BeB⁸⁺ at a bond length of 1.5, 4fπ state: a lower bound for an excited state, by cutting at its nodes

An electron moves around two fixed nuclei on the z axis: A, of charge 5, at z = −0.75, and B, of charge 4, at z = 0.75. The boron nucleus is A, not B. The electron's distances are a from A and b from B. In atomic units, without the constant Coulomb energy between A and B,
  H = −∇²/2 + V, with V = −5/a − 4/b.
Use the prolate spheroidal coordinates λ = 2(a + b)/3 and μ = 2(a − b)/3, and let p = λ² − μ², so that λ ≥ 1, −1 ≤ μ ≤ 1 and V = 4μ/(3p) − 12λ/p. The eigenfunctions with angular momentum 1 about the axis can be taken to be (x + iy) times a function of λ times a function of μ. E is the energy of the one with no nodes in λ and two nodes in μ, named here by its united-atom limit. Numerically, E ≈ −2.76655 (computed). The task is to prove E ≥ −2.77 without a basis set.

With the factor x + iy taken out, 1.125p(H + 2.77) acts as the sum of
  L = −(λ² − 1)∂²/∂λ² − 4λ∂/∂λ + 3.11625λ² − 13.5λ and
  M = −(1 − μ²)∂²/∂μ² + 4μ∂/∂μ + 1.5μ − 3.11625μ².
Let F be L's eigenvalue with no nodes, and G be M's with two nodes. If −2.77 is replaced by a higher energy, F + G falls, because p > 0, and it vanishes at E. So the claim is that F + G ≥ 0. Numerically F ≈ −8.5642 and G ≈ 8.5806, so the two lower bounds can afford to lose 0.0164 between them.

To bound an eigenvalue with n nodes, cut the range at any n points. Vanishing there is n conditions, so by the min–max principle the eigenvalue is at least the lowest of the pieces' own lowest eigenvalues, for functions that vanish at the cuts. Nothing is lost if the cuts are at the true nodes. By Barta's inequality, a piece's lowest eigenvalue is at least the infimum of w = Lφ/φ, or Mφ/φ, for any smooth φ that is positive inside it. Take φ to be exp(−S) times a factor that vanishes at the cuts, with separate coefficients in S on each piece. Each round works on one variable, and first tries moving its cuts, if any are free to move. If there are none, or that wins back too little of the loss, it adds a term instead. The terms to try are drawn at random from a short list, with some constants sized from the computed mean of λ. They are judged by the total over the pieces, since moving the cuts can share out a gain. Optimized values are only computed. The losses come from the printed numbers, as does the final percentage, which is rounded up.

λ needs no cut.
On λ ≥ 1, with φ = exp(−αλ),
  w = −α²(λ² − 1) + (4α − 13.5)λ + 3.11625λ².
The best choice is α ≈ 1.06, for which inf w ≈ −9.63.

First cut μ at the nodes of the united atom's spherical harmonic, μ = −0.45 and 0.45. With only μ in S, some piece has no bound (computed), so include μ² too.
On −1 ≤ μ ≤ −0.45, with φ = (−0.45 − μ) exp(−αμ − βμ²),
  w = 2β(1 − μ²) + (1.5 − 4α)μ − (8β + 3.11625)μ² − 2α(1 − μ²)/(−0.45 − μ) − 4μ/(−0.45 − μ) − 4βμ(1 − μ²)/(−0.45 − μ) − (1 − μ²)(α + 2βμ)².
The best choice is α ≈ 1.09 and β ≈ 0.032, for which inf w ≈ 6.76.
On −0.45 ≤ μ ≤ 0.45, with φ = (0.45 + μ)(0.45 − μ) exp(−αμ − βμ²),
  w = 2β(1 − μ²) + (1.5 − 4α)μ − (8β + 3.11625)μ² − (10μ² − 2)/((0.45 + μ)(0.45 − μ)) − 4αμ(1 − μ²)/((0.45 + μ)(0.45 − μ)) − 8βμ²(1 − μ²)/((0.45 + μ)(0.45 − μ)) − (1 − μ²)(α + 2βμ)².
The best choice is α ≈ 0.055 and β ≈ −0.082, for which inf w ≈ 9.70.
On 0.45 ≤ μ ≤ 1, with φ = (μ − 0.45) exp(−αμ − βμ²),
  w = 2β(1 − μ²) + (1.5 − 4α)μ − (8β + 3.11625)μ² + 2α(1 − μ²)/(μ − 0.45) + 4μ/(μ − 0.45) + 4βμ(1 − μ²)/(μ − 0.45) − (1 − μ²)(α + 2βμ)².
The best choice is α ≈ −1.124 and β ≈ 0.1229, for which inf w ≈ 9.17.

Round 1. The bounds lose 1.1 on F and 1.8 on G, so work on G. The lowest piece is −1 ≤ μ ≤ −0.45. A piece's level rises as it shrinks, so adjust the cuts numerically, towards equal bounds. Rounded, the new cuts are at μ = −0.5201 and 0.422, and inf w on the pieces is 8.550, 8.551 and 8.552.

Round 2. The bounds lose 1.1 on F and 0.031 on G, so work on F. The best S is about 1.06λ, for which w is −6.7, −8.6, −9.4, 9.2 and 126.9 at λ = 1.1, 1.6, 2.7, 5.4 and 10.6. Try another term in S:
  term | inf w
  1/λ | −9.019
  1/(3 + λ) | −8.695
  λ³ | not tried, as it would send w to −∞ for large λ
  1/(1 + λ) | −8.659
  ln(3 + λ) | −9.083
Keep 1/(1 + λ), so that S = αλ + β/(1 + λ).

Round 3. The bounds lose 0.095 on F and 0.031 on G, so work on F. The best S is about 1.4588λ + 4.11/(1 + λ), for which w is −8.633, −8.577, −8.642, −3.771 and 41.021 at λ = 1.1, 1.6, 2.7, 5.4 and 10.6. Try another term in S:
  term | inf w
  1/(3 + λ) | −8.5734
  λ³ | not tried, as it would send w to −∞ for large λ
  ln(1 + λ) | −8.5705
  λ² | not tried, as it would send w to −∞ for large λ
Keep ln(1 + λ), so that S = αλ + β/(1 + λ) + γ ln(1 + λ).

Round 4. The bounds lose 0.0063 on F and 0.031 on G, so work on G. An attempt to move the cuts gains little. The piece whose bound is furthest below its own computed level is 0.422 ≤ μ ≤ 1, where the best S is about −0.988μ + 0.088μ², for which w is 13.678, 8.715, 8.552, 8.583 and 8.577 at μ = 0.45, 0.58, 0.71, 0.84 and 0.95. Try another term in S:
  term | inf w on each piece
  μ³ | 8.5816, 8.5589, 8.5928
  1/(2 − μ) | 8.5832, 8.5581, 8.5875
  μ⁶ | 8.5777, 8.5535, 8.5865
Keep μ³, which has the highest total, so that S = αμ + βμ² + γμ³.

Round 5. The bounds lose 0.0063 on F and 0.022 on G, so work on G. The lowest piece is −0.5201 ≤ μ ≤ 0.422. A piece's level rises as it shrinks, so adjust the cuts numerically, towards equal bounds. Rounded, the new cuts are at μ = −0.51997 and 0.42128, and inf w on the pieces is 8.5777, 8.5779 and 8.5777.

The bounds are now about −8.5705 and 8.5777, whose sum is safely positive. So it is enough to prove F ≥ −8.574 and G ≥ 8.574. On each piece, try subsets of the terms, and keep the fewest that leave room for rounding. Round their coefficients one at a time, optimizing the rest again. With these rounded coefficients, each piece's inequality is one for a polynomial on an interval, and is proved by Bernstein subdivision:
  λ ≥ 1: φ = exp(−S) with S = 1.717λ + 2.16/(1 + λ) − 1.4 ln(1 + λ) gives w ≥ −8.574
  −1 ≤ μ ≤ −0.51997: φ = (−0.51997 − μ) exp(−S) with S = 1.887μ + 0.59μ² + 0.17μ³ gives w ≥ 8.574
  −0.51997 ≤ μ ≤ 0.42128: φ = (0.42128 − μ)(0.51997 + μ) exp(−S) with S = 0.1866μ − 0.174μ² − 0.005μ³ gives w ≥ 8.574
  0.42128 ≤ μ ≤ 1: φ = (μ − 0.42128) exp(−S) with S = −1.329μ + 0.49μ² − 0.16μ³ gives w ≥ 8.574
Hence F + G ≥ 0, and E ≥ −2.77, which is within 0.13% of the computed E.